Magnetization steps of spins 3/2 on a closed ladder of 6 rungs with crossed diagonals

All 12 sites have spin s = 3/2. H = Σ J Sᵢ·Sⱼ over 30 bonds:
J = 2 on 1–2, 1–6, 2–3, 3–4, 4–5, 5–6, 7–8, 7–12, 8–9, 9–10, 10–11, 11–12
J = 1 on 1–7, 1–8, 1–12, 2–7, 2–8, 2–9, 3–8, 3–9, 3–10, 4–9, 4–10, 4–11, 5–10, 5–11, 5–12, 6–7, 6–11, 6–12
Bound the lowest energy E(S) of each total spin. With M the total Sᶻ, which M are provably the ground state's in H − hM?

Bounds on E(S) are rounded outwards (lower ones down, upper ones up). Gaps, steps and percentages come from the printed numbers.

The polarized state has E(18) = 12×4.5 + 18×2.25 = 94.5. A magnon Σ uᵢS⁻ᵢ lowers this by ε if εuᵢ = Σⱼ J sⱼ(uᵢ − uⱼ). Here Σⱼ J sⱼ is 10.5 on every site, which leads to ε(ε − 9/2)²(ε − 9)(ε − 21/2)²(ε − 27/2)⁴(ε − 15)(ε − 18) = 0. The largest ε is 18. With each spin split into 2s spins 1/2, magnons are bosons whose hard cores and SᶻSᶻ repulsion (J > 0) only raise the energy, so E(18 − k) ≥ 94.5 − 18k, and ε is the saturation field. A mode with this ε has u = 1 on {1,3,5,7,9,11} and −1 on {2,4,6,8,10,12}.

For S = 1, split H − M into solvable pieces and their symmetry images, whose minima add up to a lower bound. S(A) sums the spins on the sites A, and a ⊗ b → c gives the sizes of two spins and of their sum. M′ is a piece's own M:
  0.5 S₁·S(2,6) is least at 3/2 ⊗ 3 → 3/2: 0.5×(−6) = −3 [12 images]
  0.25 S(1,2,7,8)² − 0.5M′ is least at spin 0: 0.25×0 − 0.5×0 = 0 [6 images]
  0.25 S(1,7)·S(2,6,8,12) is least at 3 ⊗ 6 → 3: 0.25×(−21) = −5.25 [6 images]
Bonds in several pieces get their full J: 3×0.5 + 2×0.25 = 2 on 1–2; 2×0.5 = 1 on 1–7; 0.5 + 2×0.25 = 1 on 1–8 (and bonds equivalent by symmetry). The pieces' fields total 2×0.5 = 1 on every site. Subtract the squares' s(s+1) terms, 22.5. The sum is −12×3 − 6×5.25 − 22.5 = −90, so at M = S, E(S) ≥ −90 + S.

A moment bound minimizes ⟨H⟩ requiring only ⟨O†O⟩ ≥ 0 for spin polynomials O of a given degree (at degree 3, scalars and vectors on connected sites), and that S² acts as S(S+1) in the moments used. From degree 2 it also uses two facts about a sector's lowest state: ⟨[H, Sᵢ·Sⱼ×Sₖ]⟩ = 0, and ⟨[O, [H, O]]⟩ ≥ 0 for O = Σ c Sᵢ·Sⱼ. At S = 1 the sizes are 7 (<0.1 s), 135 (0.1 s) and 1261 (5 s) moments. Certified bounds on E(S), with the pieces retuned for each S:
S | multiplets | magnons ≥ | pieces ≥ | degree 1 ≥ | degree 2 ≥ | degree 3 ≥ | trial ≤
17 | 11 | 76.50 | 76.50 | 40.49 | 76.14 | 76.49 | 76.50
16 | 66 | 58.50 | 58.50 | 23.49 | 58.80 | 59.37 | 59.40
15 | 286 | 40.50 | 40.50 | 7.49 | 42.46 | 43.17 | 43.22
14 | 989 | 22.50 | 24.50 | −7.51 | 27.13 | 27.92 | 27.99
13 | 2871 | 4.50 | 8.50 | −21.51 | 12.81 | 13.64 | 13.72
12 | 7216 | −13.50 | −7.50 | −34.51 | −0.50 | 0.33 | 0.42
11 | 16,016 | −31.50 | −19.50 | −46.51 | −12.80 | −11.99 | −11.89
10 | 31,812 | −49.50 | −31.50 | −57.51 | −24.09 | −23.32 | −23.21
9 | 57,068 | −67.50 | −43.50 | −67.51 | −34.35 | −33.65 | −33.54
8 | 93,016 | −85.50 | −53.50 | −76.51 | −43.60 | −42.97 | −42.86
7 | 138,216 | −103.50 | −63.50 | −84.51 | −51.82 | −51.27 | −51.17
6 | 187,396 | −121.50 | −73.50 | −91.51 | −59.02 | −58.56 | −58.46
5 | 231,308 | −139.50 | −79.50 | −97.51 | −65.19 | −64.81 | −64.72
4 | 258,192 | −157.50 | −84.50 | −102.51 | −70.34 | −70.03 | −69.95
3 | 256,816 | −175.50 | −87.00 | −106.51 | −74.46 | −74.20 | −74.14
2 | 220,286 | −193.50 | −88.00 | −109.51 | −77.55 | −77.34 | −77.28
1 | 149,226 | −211.50 | −89.00 | −111.51 | −79.61 | −79.42 | −79.38
0 | 52,844 | −229.50 | −90.00 | −112.51 | −80.63 | −80.46 | −80.43

Relative to the spectrum's width, about 94.5 + 80.43 = 174.93, the worst gaps to the trial energies are 85% for magnons (at S = 0), 8.6% for pieces (at S = 6), 21% for degree 1 (at S = 17), 0.53% for degree 2 (at S = 12) and 0.063% for degree 3 (at S = 8).

M = S is lowest wherever its trial energy − hS is below the lower bound − hS′ of every other spin S′. That proves these steps below saturation:
  M = 0 between h = 0 and −79.42 + 80.43 = 1.01
  M = 1 between h = −79.38 + 80.46 = 1.08 and −77.34 + 79.38 = 2.04
  M = 2 between h = −77.28 + 79.42 = 2.14 and −74.2 + 77.28 = 3.08
  M = 3 between h = −74.14 + 77.34 = 3.2 and −70.03 + 74.14 = 4.11
  M = 4 between h = −69.95 + 74.2 = 4.25 and −64.81 + 69.95 = 5.14
  M = 5 between h = −64.72 + 70.03 = 5.31 and −58.56 + 64.72 = 6.16
  M = 6 between h = −58.46 + 64.81 = 6.35 and −51.27 + 58.46 = 7.19
  M = 7 between h = −51.17 + 58.56 = 7.39 and −42.97 + 51.17 = 8.2
  M = 8 between h = −42.86 + 51.27 = 8.41 and −33.65 + 42.86 = 9.21
  M = 9 between h = −33.54 + 42.97 = 9.43 and −23.32 + 33.54 = 10.22
  M = 10 between h = −23.21 + 33.65 = 10.44 and −11.99 + 23.21 = 11.22
  M = 11 between h = −11.89 + 23.32 = 11.43 and 0.33 + 11.89 = 12.22
  M = 12 between h = 0.42 + 11.99 = 12.41 and 13.64 − 0.42 = 13.22
  M = 13 between h = 13.72 − 0.33 = 13.39 and 27.92 − 13.72 = 14.2
  M = 14 between h = 27.99 − 13.64 = 14.35 and 43.17 − 27.99 = 15.18
  M = 15 between h = 43.22 − 27.92 = 15.3 and 59.37 − 43.22 = 16.15
  M = 16 between h = 59.4 − 43.17 = 16.23 and 76.5 − 59.4 = 17.1
  M = 17 between h = 76.5 − 59.37 = 17.13 and 94.5 − 76.5 = 18
The widest of these, at M = 0, spans 5.6% of the saturation field.